Ten strictly correlated electrons in an exponential dot

In the continuous plane, ten electrons have a density ρ ∝ exp(−2r). Pairs at distance d repel with w = 1/d. V is the least mean repulsion of any plan, a joint distribution of the 10 positions with density ρ.

Bounds on V are rounded outwards (lower ones down, upper ones up), and percentages come from the printed numbers unless stated otherwise.

A first bound uses only ∫r²ρ = 10·1.5 = 15. As Σ_{i<j} d² = 10Σ|r_i|² − |Σr_i|², the mean d² of the 45 pairs is at most (2/9)·15 ≈ 3.33, and since w is falling and convex in d², V is at least 45 times w at that d²: V ≥ 24.6.

Upper bounds. The mean number N(r) within r is 1, 2, … at r = 0.266, 0.412, 0.549, 0.688, 0.839, 1.01, 1.22, 1.50, 1.94. Cut ρ into 2000 thin annuli of equal weight, deal them into 200 equally likely configurations, optimize each one's angles and rotate it at random. Placing electrons at N(r) = t, 1 + t, 2 + t, … for 0 < t < 1 gives V ≤ 37.494, the zigzag t, 2 − t, 2 + t, 4 − t, 4 + t, … gives 37.306, and annealing the deal gives 37.256 (4 s).

Lower bounds. Suppose w ≥ g = u(r) + u(r′) + Σ_{l≤L} K_l(r, r′) cos lθ at all radii and mutual angles θ, where each kernel K_l is positive semidefinite. Summed over all pairs and self-pairs, its term is a sum of squared multipole moments, which average at least those of ρ (zero for l > 0). So V ≥ 9∫ρu + ½∬ρρK₀ − ½Σ∫ρK_l(r, r). A semidefinite program finds g in 18 radial splines, and interval arithmetic checks it everywhere, lowering it slightly where needed. Gaps to the best plan are relative to its repulsion:
L | unknowns | V ≥ | gap | time | g at r = r′ = 0.84
0 | 171 | 28.672 | 23% | 2 s | 0.595
1 | 342 | 35.074 | 5.9% | 6 s | 0.831 + 0.313 cos θ
2 | 513 | 36.751 | 1.4% | 7 s | 0.961 + 0.494 cos θ + 0.129 cos 2θ
3 | 684 | 37.167 | 0.24% | 11 s | 1.036 + 0.609 cos θ + 0.208 cos 2θ + 0.055 cos 3θ
4 | 855 | 37.222 | 0.091% | 15 s | 1.069 + 0.660 cos θ + 0.249 cos 2θ + 0.081 cos 3θ + 0.016 cos 4θ
6 | 1197 | 37.224 | 0.086% | 14 s | 1.068 + 0.657 cos θ + 0.248 cos 2θ + 0.080 cos 3θ + 0.016 cos 4θ
Terms of g under 0.0005 in size are left out.

So 37.224 ≤ V ≤ 37.256. What follows is uncertified. In the best plan, multipole fluctuations account for 5% of the unrounded gap (l = 0), 19% (l = 1), 4% (l = 2), 5% (l = 3) and 9% (l = 4). The rest is any other l, w − g on the plan's pairs, and discretization.

The bound's derivative approximates the Kantorovich potential v = δV/δρ; a trap −v would balance the repulsion. The last three columns are averages over the best plan, for an electron at r and for the count within r:
r | N(r) | ρ | v − v(2.9) | r² × outward force | distance to nearest neighbour | count's variance
0.11 | 0.21 | 5.1 | 9.70 | 0.03 | 0.53 | 0.17
0.2 | 0.62 | 4.3 | 9.36 | 0.19 | 0.51 | 0.24
0.35 | 1.56 | 3.2 | 8.53 | 0.79 | 0.51 | 0.29
0.49 | 2.57 | 2.4 | 7.62 | 1.62 | 0.55 | 0.37
0.62 | 3.52 | 1.8 | 6.76 | 2.51 | 0.61 | 0.29
0.76 | 4.49 | 1.4 | 5.88 | 3.49 | 0.67 | 0.57
0.92 | 5.49 | 1.0 | 4.97 | 4.50 | 0.76 | 0.44
1.1 | 6.45 | 0.71 | 4.08 | 5.45 | 0.87 | 0.41
1.3 | 7.33 | 0.47 | 3.25 | 6.29 | 0.99 | 0.60
1.7 | 8.53 | 0.21 | 1.99 | 7.55 | 1.3 | 0.25
2.3 | 9.44 | 0.064 | 0.768 | 8.41 | 1.7 | 0.25
2.9 | 9.79 | 0.019 | 0 | 8.75 | 2.3 | 0.16

How closely the rounded series for g follow w at r = r′ = 0.84 (rounded and not yet lowered, they can slightly exceed it):
θ | w | L = 1 | L = 2 | L = 4 | L = 6
15° | 4.560 | 1.133 | 1.550 | 1.987 | 1.982
30° | 2.300 | 1.102 | 1.453 | 1.757 | 1.753
45° | 1.555 | 1.052 | 1.310 | 1.462 | 1.460
60° | 1.190 | 0.988 | 1.144 | 1.186 | 1.185
75° | 0.978 | 0.912 | 0.977 | 0.975 | 0.975
90° | 0.842 | 0.831 | 0.832 | 0.836 | 0.836
105° | 0.750 | 0.750 | 0.721 | 0.748 | 0.748
120° | 0.687 | 0.675 | 0.650 | 0.688 | 0.688
150° | 0.616 | 0.560 | 0.598 | 0.614 | 0.615
180° | 0.595 | 0.518 | 0.596 | 0.593 | 0.595

Each program's dual is a relaxed pair distribution. In any plan 10 + 2⟨Σ_{i<j} cos lθ⟩ is a mean square, but these distributions need to keep it nonnegative only for l ≤ L:
l | L = 1 | L = 2 | L = 4 | L = 6 | plan
1 | 0.1 | 0.3 | 0.5 | 0.5 | 0.3
2 | −70 | 1.2 | 0.7 | 0.7 | 0.4
3 | 32 | −56 | 3 | 4 | 2.4
4 | 76 | 43 | 8 | 6 | 4
5 | −23 | 6 | 8 | 8 | 2.0
6 | −34 | 47 | 32 | 35 | 33

Some of the plan's configurations, as radii and angles from the outermost, with their repulsion before rounding:
2.0 at 0°, 1.8 at 123°, 1.4 at 276°, 1.4 at 203°, 0.71 at 28°, 0.70 at 91°, 0.57 at 319°, 0.54 at 161°, 0.46 at 241°, 0.075 at 52°: repulsion 37.3
2.4 at 0°, 1.7 at 140°, 1.4 at 279°, 1.2 at 210°, 0.85 at 33°, 0.75 at 95°, 0.62 at 328°, 0.47 at 164°, 0.39 at 252°, 0.13 at 45°: repulsion 37.3
2.6 at 0°, 1.6 at 153°, 1.3 at 284°, 1.1 at 219°, 0.95 at 41°, 0.79 at 103°, 0.65 at 338°, 0.44 at 169°, 0.35 at 263°, 0.18 at 52°: repulsion 37.4
2.1 at 0°, 2.0 at 170°, 1.1 at 297°, 1.1 at 233°, 0.96 at 54°, 0.95 at 117°, 0.54 at 354°, 0.52 at 177°, 0.28 at 266°, 0.22 at 85°: repulsion 37.5
2.1 at 0°, 2.0 at 180°, 1.0 at 301°, 1.0 at 59°, 1.0 at 238°, 1.0 at 121°, 0.54 at 0°, 0.52 at 180°, 0.25 at 272°, 0.25 at 88°: repulsion 37.5